Exactly solvable pieces for the spin-1/2 Heisenberg model on a modulated face-centred cubic lattice, J = (1, 1/2, 2/3, 1/4)

Spins 1/2 sit on an infinite face-centred cubic lattice with a periodic pattern of couplings. Its 3D cell has two sites (A1, A2), and A2(−1,1,0) is A2 shifted by (−1,1,0) cells. Each cell's twelve bonds form four symmetry classes:
class 1, J₁ = 1: A1–A2, A1–A2(−1,1,0), A1–A2(−1,0,−1), A1–A2(0,1,−1) (making separate nets)
class 2, J₂ = 1/2: A1–A1(0,0,1), A2–A2(0,0,1) (making chains)
class 3, J₃ = 2/3: A1–A2(−1,0,0), A1–A2(0,1,0), A1–A2(0,0,−1), A1–A2(−1,1,−1) (making separate nets)
class 4, J₄ = 1/4: A1–A1(1,0,0), A2–A2(1,0,0) (making chains)
H = Σ J Sᵢ·Sⱼ counts each bond once, with ħ = 1. Bound the ground-state energy per site, e.

Decimal bounds are rounded outwards (lower ones down, upper ones up). Gaps and percentages come from the printed numbers.

Let cₖ be the mean of ⟨S·S⟩ over class k. The classes have 2, 1, 2 and 1 bonds per site, so e = 2c₁ + (1/2)c₂ + (4/3)c₃ + (1/4)c₄. An operator inequality on a small piece, averaged over its symmetry copies, constrains c₁, c₂, c₃ and c₄ in any state. Minimizing e under such constraints gives a lower bound. A piece's sites are numbered as listed, and a sum of spins shares its letter with its quantum number.

Single bonds allow −3/4 ≤ c₁, c₂, c₃, c₄ ≤ 1/4, so e ≥ −49/16, with the optimum c = (−3/4, −3/4, −3/4, −3/4).

Stars.
(a) On the six-arm star {A1, A2, A1(0,0,1), A1(0,0,−1), A2(−1,1,0), A2(−1,0,−1), A2(0,1,−1)}, K = S₂+…+S₇ and T = S₁+K give S₁·K = (1/2)T(T+1) − (1/2)K(K+1) − 3/8, with minimum −2 at (K, T) = (3, 5/2) (next −3/2 at (2, 3/2), then −1 at (1, 1/2)). Its bonds 1–2, 1–5, 1–6, 1–7 (class 1) and 1–3, 1–4 (class 2) give 4c₁ + 2c₂ ≥ −2, which the last optimum's −9/2 violates.
(b) On the eight-arm star {A1, A2, A2(−1,0,0), A2(0,1,0), A2(0,0,−1), A2(−1,1,0), A2(−1,0,−1), A2(0,1,−1), A2(−1,1,−1)}, K = S₂+…+S₉ and T = S₁+K give S₁·K = (1/2)T(T+1) − (1/2)K(K+1) − 3/8, with minimum −5/2 at (K, T) = (4, 7/2) (next −2 at (3, 5/2), then −3/2 at (2, 3/2)). Its bonds 1–2, 1–6, 1–7, 1–8 (class 1) and 1–3, 1–4, 1–5, 1–9 (class 3) give 4c₁ + 4c₃ ≥ −5/2, which the last optimum's −6 violates.
(c) The eight-arm star {A1, A2, A1(1,0,0), A1(−1,0,0), A1(0,0,1), A1(0,0,−1), A2(−1,1,0), A2(−1,0,−1), A2(0,1,−1)} has the levels of (b). Its bonds 1–2, 1–7, 1–8, 1–9 (class 1), 1–5, 1–6 (class 2) and 1–3, 1–4 (class 4) give 4c₁ + 2c₂ + 2c₄ ≥ −5/2, which the last optimum's −6 violates.
(d) On the ten-arm star {A1, A2, A1(0,0,1), A1(0,0,−1), A2(−1,0,0), A2(0,1,0), A2(0,0,−1), A2(−1,1,0), A2(−1,0,−1), A2(0,1,−1), A2(−1,1,−1)}, K = S₂+…+S₁₁ and T = S₁+K give S₁·K = (1/2)T(T+1) − (1/2)K(K+1) − 3/8, with minimum −3 at (K, T) = (5, 9/2) (next −5/2 at (4, 7/2), then −2 at (3, 5/2)). Its bonds 1–2, 1–8, 1–9, 1–10 (class 1), 1–3, 1–4 (class 2) and 1–5, 1–6, 1–7, 1–11 (class 3) give 4c₁ + 2c₂ + 4c₃ ≥ −3, which the last optimum's −15/2 violates.
By (a), (b), (c) and (d), e = (1/24)(4c₁ + 2c₂) + (1/4)(4c₁ + 4c₃) + (1/8)(4c₁ + 2c₂ + 2c₄) + (1/12)(4c₁ + 2c₂ + 4c₃) ≥ −1/12 − 5/8 − 5/16 − 1/4 = −61/48, now at c = (−3/8, −1/4, −1/4, −1/4).

Simplices.
(e) On the triangle {A1, A2, A1(0,0,1)}, T = S₁+S₂+S₃ gives S₁·S₂ + S₁·S₃ + S₂·S₃ = (1/2)T(T+1) − 9/8, with minimum −3/4 at T = 1/2 (next 3/4 at 3/2). Its bonds 1–2 (class 1), 1–3 (class 2) and 2–3 (class 3) give c₁ + c₂ + c₃ ≥ −3/4, which the last optimum's −7/8 violates.
(f) The triangle {A1, A2, A1(1,0,0)} has the levels of (e). Its bonds 1–2 (class 1), 2–3 (class 3) and 1–3 (class 4) give c₁ + c₃ + c₄ ≥ −3/4, which the last optimum's −7/8 violates.
The new optimum also rests on a piece of an earlier kind.
(g) On the four-arm star {A1, A2, A2(−1,1,0), A2(−1,0,−1), A2(0,1,−1)}, K = S₂+S₃+S₄+S₅ and T = S₁+K give S₁·K = (1/2)T(T+1) − (1/2)K(K+1) − 3/8, with minimum −3/2 at (K, T) = (2, 3/2) (next −1 at (1, 1/2), then 0 at (0, 1/2)). Its four bonds of class 1 give 4c₁ ≥ −3/2, which the last optimum's −3/2 just meets.
By (g), (b), (e) and (f), e = (1/6)(4c₁) + (7/48)(4c₁ + 4c₃) + (1/2)(c₁ + c₂ + c₃) + (1/4)(c₁ + c₃ + c₄) ≥ −1/4 − 35/96 − 3/8 − 3/16 = −113/96, now at c = (−3/8, −1/8, −1/4, −1/8).

Complete multipartite pieces.
(h) On the square pyramid {A1, A2, A2(0,1,0), A1(1,0,0), A1(0,0,1)}, K = S₂+S₃, L = S₄+S₅ and T = S₁+K+L give S₁·K + S₁·L + K·L = (1/2)T(T+1) − (1/2)L(L+1) − (1/2)K(K+1) − 3/8, with minimum −2 at (K, L, T) = (1, 1, 1/2) (next −1 at (0, 1, 1/2)), up to swapping like groups of sites. Its bonds 1–2, 3–4, 3–5 (class 1), 1–5 (class 2), 1–3, 2–4, 2–5 (class 3) and 1–4 (class 4) give 3c₁ + c₂ + 3c₃ + c₄ ≥ −2, which the last optimum's −17/8 violates.
By (g), (b), (e) and (h), e = (1/6)(4c₁) + (1/12)(4c₁ + 4c₃) + (1/4)(c₁ + c₂ + c₃) + (1/4)(3c₁ + c₂ + 3c₃ + c₄) ≥ −1/4 − 5/24 − 3/16 − 1/2 = −55/48, now at c = (−3/8, −1/8, −1/4, 0).

Pieces with weighted inner bonds.
(i) On the 7-site piece {A1, A1(1,0,0), A2, A2(0,1,−1), A1(−1,0,0), A2(−1,1,0), A2(−1,0,−1)}, K = S₃+S₄, L = S₂+K, M = S₆+S₇, N = S₅+M, P = L+N and T = S₁+P give 3S₁·P + S₅·M + S₂·K = (3/2)T(T+1) − (3/2)P(P+1) + (1/2)N(N+1) − (1/2)M(M+1) + (1/2)L(L+1) − (1/2)K(K+1) − 15/8, with minimum −5 at (K, L, M, N, P, T) = (1, 1/2, 1, 1/2, 1, 1/2), (1, 1/2, 1, 3/2, 2, 3/2) and (1, 3/2, 1, 3/2, 3, 5/2) (next −4 at (0, 1/2, 1, 1/2, 1, 1/2) and (0, 1/2, 1, 3/2, 2, 3/2)), up to swapping like groups of sites. Its bonds 1–3, 1–4, 1–6, 1–7 (class 1), 2–3, 2–4, 5–6, 5–7 (class 3) and 1–2, 1–5 (class 4), counted with their weights, give 12c₁ + 4c₃ + 6c₄ ≥ −5, which the last optimum's −11/2 violates.
(j) On the four-triangle windmill {A1, A2, A2(−1,0,0), A2(0,1,0), A2(−1,1,0), A2(0,0,−1), A2(−1,0,−1), A2(0,1,−1), A2(−1,1,−1)}, K = S₂+S₃, L = S₄+S₅, M = S₆+S₇, N = S₈+S₉, P = K+L+M+N and T = S₁+P give 2S₁·P + S₈·S₉ + S₆·S₇ + S₄·S₅ + S₂·S₃ = T(T+1) − P(P+1) + (1/2)N(N+1) + (1/2)M(M+1) + (1/2)L(L+1) + (1/2)K(K+1) − 15/4, with minimum −4 at (K, L, M, N, P, T) = (0, 0, 0, 1, 1, 1/2), (0, 0, 1, 1, 2, 3/2), (0, 1, 1, 1, 3, 5/2) and (1, 1, 1, 1, 4, 7/2) (next −3), up to swapping like groups of sites. Its four class-1, four class-3 and four class-4 bonds, counted with their weights, give 8c₁ + 8c₃ + 4c₄ ≥ −4, which the last optimum's −5 violates.
(k) The four-triangle windmill {A1, A2, A2(0,0,−1), A2(−1,0,0), A2(−1,0,−1), A2(0,1,0), A2(0,1,−1), A2(−1,1,0), A2(−1,1,−1)} has the levels of (j). Its four class-1, four class-2 and four class-3 bonds, counted with their weights, give 8c₁ + 4c₂ + 8c₃ ≥ −4, which the last optimum's −11/2 violates.
By (g), (i), (j) and (k), e = (1/8)(4c₁) + (1/48)(12c₁ + 4c₃ + 6c₄) + (1/32)(8c₁ + 8c₃ + 4c₄) + (1/8)(8c₁ + 4c₂ + 8c₃) ≥ −3/16 − 5/48 − 1/8 − 1/2 = −11/12, now at c = (−3/8, 0, −1/8, 0).

Trial states give upper bounds.
Put A2 down and A1 up in every cell. Then 4 of 4, 0 of 2, 4 of 4 and 0 of 2 bonds are antiparallel, so c = (−1/4, 1/4, −1/4, 1/4) and e ≤ −31/48 < −0.6458.
On each antiparallel bond, with i up and j down, now apply exp(−2iθ SˣᵢSʸⱼ), and write s = sin θ, u = cos θ. These gates commute, and a partner of spin S shortens a site's mean spin by u^(2S). Summing 2S over a site's partners gives m = 8. With g = uᵐ⁻¹, a gated bond's ⟨S·S⟩ is multiplied by gᵢgⱼ + s(gᵢ + gⱼ), and any other's by u^(2S) for each partner that its ends don't share:
  c₁ = −(1/4)u¹⁴ − (1/2)su⁷
  c₂ = (1/4)u⁸
  c₃ = −(1/4)u¹⁴ − (1/2)su⁷
  c₄ = (1/4)u⁸
At s = 0.15, c ≈ (−0.28244, 0.22825, −0.28244, 0.22825) and e ≤ −0.7702.

Each row keeps the pieces above it, except in the last column. Gaps run from the exact fractions above to the −0.7702 of the gated state, relative to its magnitude.
pieces added | inequalities kept for these pieces (the strongest for each left side) | e ≥ | gap | e ≥ from these and single bonds
single bonds | 8 | −3.0625 | 298% | −3.0625
stars | 48 | −1.2709 | 65% | −1.2709
simplices | 3 | −1.1771 | 53% | −1.6459
complete multipartite pieces | 17 | −1.1459 | 49% | −1.4514
pieces with weighted inner bonds | 375 | −0.9167 | 19% | −0.9417
The last column also rests on:
  2c₁ + 2c₂ ≥ −2, from equal weights on the square {A1, A2(−1,0,0), A1(0,0,1), A2(−1,0,−1)} (opposite corners first)
  9c₁ + c₂ + 3c₃ + c₄ ≥ −4, from weights 3 (1–2, 1–3, 1–4, 1–5) and 1 (3–4, 3–5) on the 5-site piece {A1, A2(−1,1,0), A2(−1,0,0), A2, A2(−1,0,−1)}
  for simplices, e = (2/3)c₁ + (7/12)(−c₂) + (13/12)(c₁ + c₂ + c₃) + (1/4)(c₁ + c₃ + c₄) ≥ −1/2 − 7/48 − 13/16 − 3/16 = −79/48
  for complete multipartite pieces, e = (11/18)c₁ + (7/36)(−c₄) + (1/36)(2c₁ + 2c₂) + (4/9)(3c₁ + c₂ + 3c₃ + c₄) ≥ −11/24 − 7/144 − 1/18 − 8/9 = −209/144
  for pieces with weighted inner bonds, e = (1/10)(9c₁ + c₂ + 3c₃ + c₄) + (1/120)(12c₁ + 4c₃ + 6c₄) + (1/40)(8c₁ + 8c₃ + 4c₄) + (1/10)(8c₁ + 4c₂ + 8c₃) ≥ −2/5 − 1/24 − 1/10 − 2/5 = −113/120
Of the inequalities kept in all rows together, 430 aren't printed above, as no bound in the table needs them.

So −0.9167 ≤ e ≤ −0.7702. The gated state leaves slack 0.3702 in (g), 1.8505 in (i), 0.3940 in (j) and 0.3940 in (k). Multiplied by 1/8, 1/48, 1/32 and 1/8, that is 32%, 26%, 8% and 34% of the gap of 0.1465. With e ≤ −0.7702, single bonds and the lettered inequalities force −0.375 ≤ c₁ ≤ −0.092; c₂ ≥ −0.537; −0.439 ≤ c₃ ≤ 0.108; c₄ ≥ −0.518.

Varying J₄ alone also uses:
  4c₁ + 2c₃ + 4c₄ ≥ −5/2, from weights 2 (1–2, 1–3, 1–4, 1–5) and 1 (2–3, 4–5) on the bow tie {A1, A2, A1(1,0,0), A1(−1,0,0), A2(−1,1,0)}
  4c₁ + c₂ + 4c₃ + 6c₄ ≥ −15/4, from weights 3 (1–2, 1–3, 1–4, 1–5) and 1 (3–4, 3–5, 4–5) on the 5-site piece {A1, A1(−1,0,0), A2, A1(1,0,0), A2(0,0,−1)}
  4c₁ + 4c₃ + 3c₄ ≥ −9/4, from weights 3 (1–2) and 1 (1–3, 1–4, 1–5, 1–6, 2–3, 2–4, 2–5, 2–6) on the 6-site piece {A1, A1(1,0,0), A2, A2(0,1,0), A2(0,0,−1), A2(0,1,−1)}
  8c₁ + 4c₂ + 4c₃ + 4c₄ ≥ −4, from weights 2 (1–2, 1–3, 1–4, 1–5, 1–6, 1–7, 1–8, 1–9) and 1 (2–3, 4–5, 6–7, 8–9) on the four-triangle windmill {A1, A2, A1(0,0,1), A1(1,0,0), A2(0,1,−1), A1(−1,0,0), A2(−1,1,0), A1(0,0,−1), A2(−1,0,−1)}
The bound is then a broken line:
J₄ | optimal c | e ≥
0 to 1/6 | (−3/8, 1/4, −1/4, 1/4) | −23/24 + (1/4)J₄
1/6 to 1/2 | (−3/8, 0, −1/8, 0) | −11/12
1/2 to 1 | (−5/16, −1/8, −1/8, −1/8) | −41/48 − (1/8)J₄
1 to 19/16 | (−1/4, −1/8, −1/8, −1/4) | −35/48 − (1/4)J₄
19/16 to 4/3 | (−11/56, −1/7, −1/14, −11/28) | −47/84 − (11/28)J₄
4/3 to 2 | (−9/64, −3/16, −3/32, −7/16) | −1/2 − (7/16)J₄